A ground-state bootstrap for the Heisenberg chain with three-spin hopping

Each site n ∈ ℤ has a spin ½, with Pauli matrices Xₙ, Yₙ, Zₙ, and

H = Σₙ [XₙXₙ₊₁ + YₙYₙ₊₁ + 0.25 (XₙZₙ₊₁Xₙ₊₂ + YₙZₙ₊₁Yₙ₊₂) + ZₙZₙ₊₁].

Without a trial state, bound ⟨ZₙZₙ₊₂⟩ and the energy per site, e, in every translation-invariant ground state.

Bounds are rounded outwards (lower ones down, upper ones up). Widths and percentages come from the printed bounds.

A ground state is stationary and no local operator A can lower its energy, so ⟨[H, A]⟩ = 0 and ⟨A†[H, A]⟩ ≥ 0. Here

[H, Xₙ] = 2i(−Yₙ₋₁Zₙ + Zₙ₋₁Yₙ + YₙZₙ₊₁ − ZₙYₙ₊₁ − 0.25Yₙ₋₂Zₙ₋₁Zₙ + 0.25Xₙ₋₁YₙXₙ₊₁ + 0.25Yₙ₋₁YₙYₙ₊₁ − 0.25ZₙZₙ₊₁Yₙ₊₂),
[H, Yₙ] = 2i(Xₙ₋₁Zₙ − Zₙ₋₁Xₙ − XₙZₙ₊₁ + ZₙXₙ₊₁ + 0.25Xₙ₋₂Zₙ₋₁Zₙ − 0.25Xₙ₋₁XₙXₙ₊₁ − 0.25Yₙ₋₁XₙYₙ₊₁ + 0.25ZₙZₙ₊₁Xₙ₊₂),
[H, Zₙ] = 2i(−Xₙ₋₁Yₙ + Yₙ₋₁Xₙ + XₙYₙ₊₁ − YₙXₙ₊₁ − 0.25Xₙ₋₂Zₙ₋₁Yₙ + 0.25Yₙ₋₂Zₙ₋₁Xₙ + 0.25XₙZₙ₊₁Yₙ₊₂ − 0.25YₙZₙ₊₁Xₙ₊₂).

A semidefinite program over locally translation-invariant density matrices on four spins gives only ⟨ZₙZₙ₊₂⟩ ≥ −1. Each line adds one equation, or the real part of one inequality, rescaled and with its strings translated to the origin. It was picked for its gain and brevity, from up to 12 violated ones tried at that step. Its value at the previous optimum and the program's new bound follow. Any last steps that gained almost nothing are left out.
- A = X₁X₂ + Y₁Y₂: ⟨2X₁X₂ + 2Y₁Y₂ + 4Z₁Z₂ − 4Z₁Z₃ + X₁Z₂X₃ + Y₁Z₂Y₃⟩ ≤ 0 (was 4.00), and now ⟨ZₙZₙ₊₂⟩ ≥ −0.721.
- A = Z₁ + X₁X₂ + 2Y₁Y₂: ⟨37X₁X₂ + 13Y₁Y₂ + 40Z₁Z₂ − 32Z₁Z₃ + 8X₁X₂Z₃ + 4Y₁Y₂Z₃ − 4Z₁X₂X₃ − 8Z₁Y₂Y₃ − 3X₁Z₂Z₃X₄ − 3Y₁Z₂Z₃Y₄⟩ ≤ 0 (was 2.83), and now ⟨ZₙZₙ₊₂⟩ ≥ −0.719.

Starting afresh from ⟨ZₙZₙ₊₂⟩ ≤ 1:
- A = X₁X₂ − Y₁Y₂: ⟨2X₁X₂ + 2Y₁Y₂ + 4Z₁Z₂ + 4Z₁Z₃ + X₁Z₂X₃ + Y₁Z₂Y₃⟩ ≤ 0 (was 4.00), and still ⟨ZₙZₙ₊₂⟩ ≤ 1.
- A = Z₁ − Z₂ − 2iX₁Y₂: ⟨14X₁X₂ + 14Y₁Y₂ + 4X₁X₃ + 4Y₁Y₃ + 3X₁Z₂X₃ + Y₁Y₂Z₃ + 3Y₁Z₂Y₃ + Z₁X₂X₃ + Y₁Z₂Y₄ + X₁Z₃X₄⟩ ≤ −8 (was −0.01), and now ⟨ZₙZₙ₊₂⟩ ≤ 0.907.
- A = 2Z₂ − iY₁X₂: ⟨20X₁X₂ + 20Y₁Y₂ − 4Z₁Z₂ + 8Y₁Y₃ + 2X₁X₂Z₃ + 5X₁Z₂X₃ + 5Y₁Z₂Y₃ + 2Y₁Z₃Y₄⟩ ≤ −8 (was −7.78), and still ⟨ZₙZₙ₊₂⟩ ≤ 0.907.
- A = 2Z₁ + iY₁X₂: ⟨20X₁X₂ + 20Y₁Y₂ − 4Z₁Z₂ + 8X₁X₃ + 5X₁Z₂X₃ + 5Y₁Z₂Y₃ + 2Z₁Y₂Y₃ + 2X₁Z₂X₄⟩ ≤ −8 (was −7.56), and now ⟨ZₙZₙ₊₂⟩ ≤ 0.903.

Starting afresh from e ≤ 1.251:
- A = Z₁ − Z₂ − 2iX₁Y₂: ⟨14X₁X₂ + 14Y₁Y₂ + 4X₁X₃ + 4Y₁Y₃ + 3X₁Z₂X₃ + Y₁Y₂Z₃ + 3Y₁Z₂Y₃ + Z₁X₂X₃ + Y₁Z₂Y₄ + X₁Z₃X₄⟩ ≤ −8 (was 23.00), and now e ≤ 0.001.
- A = X₁X₂ + Y₁Y₂: ⟨2X₁X₂ + 2Y₁Y₂ + 4Z₁Z₂ − 4Z₁Z₃ + X₁Z₂X₃ + Y₁Z₂Y₃⟩ ≤ 0 (was 4.00), and now e ≤ −0.134.
- A = X₁ − X₂ − 2iY₁Z₂: ⟨28Y₁Y₂ + 28Z₁Z₂ + 8Y₁Y₃ + 8Z₁Z₃ + 7X₁Z₂X₃ − Y₁Y₂Z₃ + 5Y₁Z₂Y₃ + 2Z₁X₂X₃ − Z₁Y₂Y₃ + 2Y₁Z₃Y₄⟩ ≤ −16 (was −4.62), and now e ≤ −0.318.

The state may be averaged over complex conjugation and over the Pauli strings that commute with H, which settles many equations. With the remaining ones that fit the window (for single strings A within it), and the inequalities of all A on k adjacent spins, the bounds are as follows. Widths are those of e, relative to the estimate |e| ≈ 1.7838 from the trial state below.

spins | k | equations | ⟨ZₙZₙ₊₂⟩ | e | width / |e| | time
3 | 1 | 0 | −1 to 1 | −2.077 to 0.184 | 127% | 0.04 s
4 | 2 | 2 | −0.434 to 0.802 | −2.001 to −0.999 | 56% | 0.08 s
5 | 3 | 10 | −0.009 to 0.390 | −1.877 to −1.430 | 25% | 0.5 s
6 | 3 | 44 | 0.040 to 0.368 | −1.869 to −1.496 | 21% | 6 s

A matrix-product state of bond dimension 32 has ⟨ZₙZₙ₊₂⟩ = 0.2249 and proves e ≤ −1.7838. On six spins:

conditions | ⟨ZₙZₙ₊₂⟩
equations only | −0.825 to 1
equations, k = 1 | −0.792 to 0.866
equations, k = 2 | −0.324 to 0.550
equations, k = 3 | 0.040 to 0.368
e ≤ −1.7838 only | −0.026 to 0.583
equations, k = 3, e ≤ −1.7838 | 0.112 to 0.353

The interval from commutators, of width 0.328, is 1.9 times narrower than the one from the trial energy, of width 0.609. On six spins positivity alone gives e ≥ −1.869, and commutators add nothing to these digits. Without a trial state, the best bounds are 0.040 ≤ ⟨ZₙZₙ₊₂⟩ ≤ 0.368 and −1.869 ≤ e ≤ −1.496. They come from the first table's row for six spins. The programs' certificates are not printed.